A one-dimensional cluster ABCD with contact forces

The real line holds one particle A of mass 3, one particle B of mass 4, one particle C of mass 3 and a fixed centre D. H = Σpᵢ²/2mᵢ + Σgᵢⱼδ(xᵢ − xⱼ) over six pairs (ħ = 1), where g(AB) = −4, g(AC) = −3, g(AD) = −2, g(BC) = −4, g(BD) = −3 and g(CD) = −4. Is ABCD stable, and where is the bottom E of its spectrum?

Decimal bounds, including those on the margin of stability, are rounded outwards (lower ones down, upper ones up). Percentages come from the printed bounds.

A pair of reduced mass μ has the cusp exp(−κ|x|), with κ = −μg: κ(AB) = 4 × 12/7 = 48/7, κ(AC) = 3 × 3/2 = 9/2, κ(AD) = 2 × 3 = 6, κ(BC) = 4 × 12/7 = 48/7, κ(BD) = 3 × 4 = 12 and κ(CD) = 4 × 3 = 12. So AB is bound at −½ × 48/7 × 4 = −96/7, AC is bound at −½ × 9/2 × 3 = −27/4, AD is bound at −½ × 6 × 2 = −6, BC is bound at −½ × 48/7 × 4 = −96/7, BD is bound at −½ × 12 × 3 = −18 and CD is bound at −½ × 12 × 4 = −24.

Share each particle's kinetic energy equally among its attractive pairs (three for A, three for B, three for C), which then have reduced masses μ(AB) = 36/7, μ(AC) = 9/2, μ(AD) = 9, μ(BC) = 36/7, μ(BD) = 12 and μ(CD) = 9. That gives E ≥ −Σμg²/2 = −6903/28 ≥ −246.5358.

Barta: E is at least the least Hψ/ψ of any positive ψ. The product ψ of the six cusps cancels every δ, and decays in each gap at the rate a = Σκ of the pairs spanning it. With vᵢ = −∂ᵢ ln ψ/mᵢ, the twelve orderings up to reflection have
ordering | a | v | Hψ/ψ = −Σ½mv² | probability
ABCD | 243/14, 411/14, 30 | −81/14, −3, −3/14, 0 | −13383/196 | 0.0949
ABDC | 243/14, 411/14, 327/14 | −81/14, −3, 0, 109/14 | −31191/196 | 0.1219
ACBD | 243/14, 222/7, 30 | −81/14, −67/14, 3/7, 0 | −16647/196 | 0.0879
ACDB | 243/14, 222/7, 180/7 | −81/14, −67/14, 0, 45/7 | −32775/196 | 0.1025
ADBC | 243/14, 495/14, 327/14 | −81/14, 0, 3, 109/14 | −31191/196 | 0.1012
ADCB | 243/14, 495/14, 180/7 | −81/14, 0, 45/14, 45/7 | −29079/196 | 0.0919
BACD | 180/7, 411/14, 30 | −45/7, −17/14, −3/14, 0 | −16647/196 | 0.0641
BADC | 180/7, 411/14, 327/14 | −45/7, −17/14, 0, 109/14 | −34455/196 | 0.0823
BCAD | 180/7, 495/14, 30 | −45/7, −45/14, 25/14, 0 | −20175/196 | 0.0532
BDAC | 180/7, 222/7, 327/14 | −45/7, 0, 39/14, 109/14 | −36303/196 | 0.0762
CABD | 327/14, 222/7, 30 | −109/14, −39/14, 3/7, 0 | −20175/196 | 0.0653
CBAD | 327/14, 495/14, 30 | −109/14, −3, 25/14, 0 | −22287/196 | 0.0586
The least value, in BDAC, proves E ≥ −36303/196 ≥ −185.2194. The probabilities go as 1/Πa, and averaging with their unrounded values gives E ≤ −133.1134.

The v need not be a gradient. Squaring ∂ᵢ + mᵢvᵢ proves E ≥ −max Σ½mv² whenever the separation speeds of two neighbours, before and after their exchange, add up to at least −2g: 8 for AB, 6 for AC, 4 for AD, 8 for BC, 6 for BD and 8 for CD. The centre D keeps v = 0. The optimum rounds to this, with v reversed and negated in mirror images.
ordering | v | Σ½mv²
ABCD | −7.82, −4.62, −1.67, 0 | 138.60075
ABDC | −6.29, −3.13, 0, 6.33 | 139.0433
ACBD | −7.5, −5.94, −0.89, 0 | 138.8846
ACDB | −6.02, −4.64, 0, 5.11 | 138.8792
ADBC | −4.82, 0, 2.87, 7.63 | 138.64775
ADCB | −4.83, 0, 3.36, 6.6 | 139.04775
BACD | −7.76, −2.96, −1.84, 0 | 138.656
BADC | −6.28, −1.44, 0, 6.16 | 138.9056
BCAD | −7.52, −4.05, 0.83, 0 | 138.7379
BDAC | −5.08, 0, 2.56, 7.18 | 138.7718
CABD | −8.62, −4.18, −0.92, 0 | 139.358
CBAD | −8.45, −3.92, 0.82, 0 | 138.84515
In ABDC, for instance, AB has 3.16 + 4.84 = 8 with BADC, BD has 3.13 + 2.87 = 6 with ADBC and DC has 6.33 + 1.67 = 8 with ABCD. Hence E ≥ −139.358.

For an upper bound, let the rate in a gap depend freely on the two groups that it separates: a = 17.7 for A–BCD, 24.9 for B–ACD, 22 for C–ABD, 35.7 for D–ABC, 31.4 for AB–CD, 32.4 for AC–BD and 36 for AD–BC.
ordering | probability, rounded to sum to 1 | v | Σ½mv² | contacts Σga
ABCD | 0.0786 | −5.9, −3.425, −43/30, 0 | 78.76 | −70.8 − 125.6 − 142.8 = −339.2
ABDC | 0.1275 | −5.9, −3.425, 0, 22/3 | 156.3 | −70.8 − 94.2 − 88 = −253
ACBD | 0.0761 | −5.9, −4.9, −0.825, 0 | 89.59 | −53.1 − 129.6 − 107.1 = −289.8
ACDB | 0.1091 | −5.9, −4.9, 0, 6.225 | 165.7 | −53.1 − 129.6 − 74.7 = −257.4
ADBC | 0.1112 | −5.9, 0, 3.5, 22/3 | 157.4 | −35.4 − 108 − 88 = −231.4
ADCB | 0.0982 | −5.9, 0, 3.7, 6.225 | 150.3 | −35.4 − 144 − 99.6 = −279
BACD | 0.0558 | −6.225, −13/6, −43/30, 0 | 87.62 | −99.6 − 94.2 − 142.8 = −336.6
BADC | 0.0906 | −6.225, −13/6, 0, 22/3 | 165.2 | −99.6 − 62.8 − 88 = −250.4
BCAD | 0.0487 | −6.225, −3.7, 0.1, 0 | 98.05 | −99.6 − 108 − 71.4 = −279
BDAC | 0.0878 | −6.225, 0, 52/15, 22/3 | 176.2 | −74.7 − 64.8 − 66 = −205.5
CABD | 0.0613 | −22/3, −52/15, −0.825, 0 | 100.1 | −66 − 129.6 − 107.1 = −302.7
CBAD | 0.0551 | −22/3, −3.5, 0.1, 0 | 105.2 | −88 − 144 − 71.4 = −303.4
The unrounded entries give E ≤ −135.2421, and sums of 3, 8 and 24 such functions give −135.6583, −136.1761 and −136.9108 (0.94 s).

Against E ≤ −136.9108, relative gaps are 80% for shared kinetic energy, 35% for Barta and 1.4% for the unrounded v, whose bound is −138.8750 (20 ms). Uncertified, the optimum's multipliers (and the trial state) give probability 0.138 (0.133) to ABDC, 0.126 (0.118) to ADBC and 0.125 (0.116) to ACDB, the trial state's three likeliest orderings, while ⟨δ⟩ is 11.71 (11.49) for AB, 10.48 (10.25) for AC, 12.92 (13.00) for AD, 12.85 (12.54) for BC, 18.01 (17.87) for BD and 17.05 (16.73) for CD.

The same bound on the fragments gives thresholds of at least −76.5870 for A + BCD, at least −51.2338 for C + ABD, at least −47.8629 for B + ACD, at least −44.8395 for D + ABC, −264/7 for AB + CD, −99/4 for AC + BD and −138/7 for AD + BC. So ABCD is stable, by at least 60.3238, or about 44% of |E|.